Josephson array with an opposing second harmonic on the face-centred cubic lattice: moment bootstrap

On the infinite face-centred cubic lattice, each site has a phase θ and an integer charge n = −i∂/∂θ. A site has 12 neighbours. With θ_ij = θ_i − θ_j,
H = ½ Σ n_i² − 0.05 Σ_⟨ij⟩ cos θ_ij + 0.025 Σ_⟨ij⟩ cos 2θ_ij.
Bound the ground-state energy per site, e.

Bounds and proved ranges are rounded outwards (lower ends down, upper ends up). Gaps come from the rounded bounds.

A first lower bound is an uncertainty relation. Let C + iS = 0.05 Σ_j exp i(θ − θ_j) around a site, so that C² + S² ≤ 0.36. For A = n − i(2/3)S, A†A ≥ 0 reads n² ≥ (2/3)C − (4/9)S². Bounding each cos 2θ_ij by ±1, a site's energy is at least ½n² − ½C − 0.15 ≥ (2/9)C² − (1/6)C − 0.23, so e ≥ −0.26125.

Trial states give the upper bounds −0.00418 from a mean-field product with |⟨exp iθ⟩| = 0.39; −0.00544 from a product of clusters of 4 sites.

The bootstrap works with the moments of a large periodic lattice's ground state, which stays a ground state when averaged over the space group, complex conjugation, the global phase and (θ, n) → (−θ, −n). Let 1 be a neighbour of site 0, with a prime for another such neighbour, and average over the choices. Products are Weyl-ordered. Then
e = ½⟨n²⟩ − 0.3⟨cos(θ₀ − θ₁)⟩ + 0.15⟨cos(2θ₀ − 2θ₁)⟩.
Minimizing this under constraints that the ground state obeys gives a lower bound. For any operators O, the matrix ⟨O†O′⟩ is positive (positivity), and ⟨[H, O]⟩ = 0 (stationarity). As no O can lower the energy, the matrix G(O, O′) = ½⟨O†[H, O′] + O′†[H, O]⟩ is positive too (stability). For example,
⟨[H, n₀ exp i(θ₀ − θ₁)]⟩ = −0.025 + 0.025⟨cos(θ₀ − θ₁)⟩ − 0.275⟨cos(θ₁ − θ₁′)⟩ − ⟨n₀n₁ cos(θ₀ − θ₁)⟩ + ⟨n₀² cos(θ₀ − θ₁)⟩ + 0.025⟨cos(2θ₀ − 2θ₁)⟩ − 0.025⟨cos(3θ₀ − 3θ₁)⟩ + 0.275⟨cos(θ₀ + θ₁ − 2θ₁′)⟩ + 0.275⟨cos(2θ₀ − θ₁ − θ₁′)⟩ − 0.275⟨cos(3θ₀ − θ₁ − 2θ₁′)⟩ = 0
G(n, n) = 0.3⟨cos(θ₀ − θ₁)⟩ − 0.6⟨cos(2θ₀ − 2θ₁)⟩
G(exp(iθ), exp(iθ)) = 1/2
G(n exp(iθ), n exp(iθ)) = 1/8 + (3/2)⟨n²⟩ + 0.3⟨cos(θ₀ − θ₁)⟩ − 0.6⟨cos(2θ₀ − 2θ₁)⟩
G(exp(iθ), n exp(iθ)) = 1/4 + ⟨n²⟩

The first rung is positivity for the operators 1, n₀, and n_j and exp ±iθ_0j for the 12 neighbours j of site 0. Later rungs add stationarity and stability, which grow with the moments in use, and these groups of operators (not counting any that the first rung has):
phases (26 operators): exp iθ, exp 2iθ within one step
doubles (24 operators): exp 2iθ_ij on bonds at site 0
kicks (74 operators): exp iθ_i times 1, n_i, n_j or exp iθ_ij on the same bonds
currents (48 operators): n_i exp ±iθ_ij there
Each dual certificate is checked in interval arithmetic. Its residual is controlled by a priori bounds from ⟨n²⟩ ≤ 0.91, which holds because e is at most the energy of n = 0.

Each row keeps the earlier constraints. Where there was a choice, the first column shows the gap that each candidate would leave, and the best was taken. Gaps to −0.00544 are relative to the best trial state's gain over the state n = 0, which is 0.00544.
gap if added | added | moments | largest matrix | e ≥ | gap | seconds (other candidates excluded)
– | first rung | 14 | 38 | −0.18440 | 3290% | 0.02
phases 1997%, doubles 1041%, kicks 594%, currents 714%, stationarity 3290%, stability 3290% | kicks | 44 | 74 | −0.03775 | 594% | 0.06
phases 594%, doubles 594%, currents 584%, stationarity 460%, stability 586% | stationarity | 44 | 74 | −0.03044 | 460% | 0.06
phases 460%, doubles 460%, currents 453%, stability 450% | stability | 422 | 74 | −0.02994 | 450% | 1
phases 450%, doubles 422%, currents 428% | doubles | 425 | 74 | −0.02837 | 422% | 1
phases 422%, currents 400% | currents | 495 | 110 | −0.02722 | 400% | 7
– | phases | 495 | 110 | −0.02722 | 400% | 5
The last rung has 34 stationarity equations. Its gap is 459% without stationarity, 428% without doubles, 422% without currents, 420% without stability, 403% without kicks and still 400% without phases.

Some optimal moments of the first and last rungs follow. They are uncertified, and quantities at an optimum use their unrounded values. Extremizing a moment on the last rung, with the energy held below the best trial state's, proves a range for it. A dash marks a first-rung moment that isn't in e, or a range that wasn't calculated.
moment | first rung | last rung | proved range
⟨n²⟩ | 0.04 | 0.14 | 0.01 to 0.25
⟨cos(θ₀ − θ₁)⟩ | 0.24 | 0.31 | 0.02 to 0.43
⟨n₀n₁⟩ | – | −0.011 | −0.040 to 0.041
⟨cos(2θ₀ − 2θ₁)⟩ | −0.888 | −0.007 | –
At the last optimum, G(exp(iθ), n exp(iθ))² ≤ G(exp(iθ), exp(iθ)) G(n exp(iθ), n exp(iθ)) reads 0.386² ≤ 0.500 × 0.427. In all, −0.02722 ≤ e ≤ −0.00544. Fitted to the last rung's moments, the operator A ≈ n₀ − 0.071i Σ_j sin θ_0j + 0.018i Σ_j sin 2θ_0j has ⟨A†A⟩ = 0.000067 before rounding, against 0.14 for its first term alone, so its square is a nearly tight constraint.

With kicks, stationarity, stability, doubles and currents added, at other Josephson couplings:
factor | e ≥ | trial state's e | ⟨n²⟩
1/4 | −0.00062 | −0.00012 | 0.0008 to 0.0045
1/2 | −0.0035 | −0.0005 | 0.003 to 0.046
2 | −0.140 | −0.106 | 0.15 to 0.42
4 | −0.437 | −0.401 | 0.34 to 0.56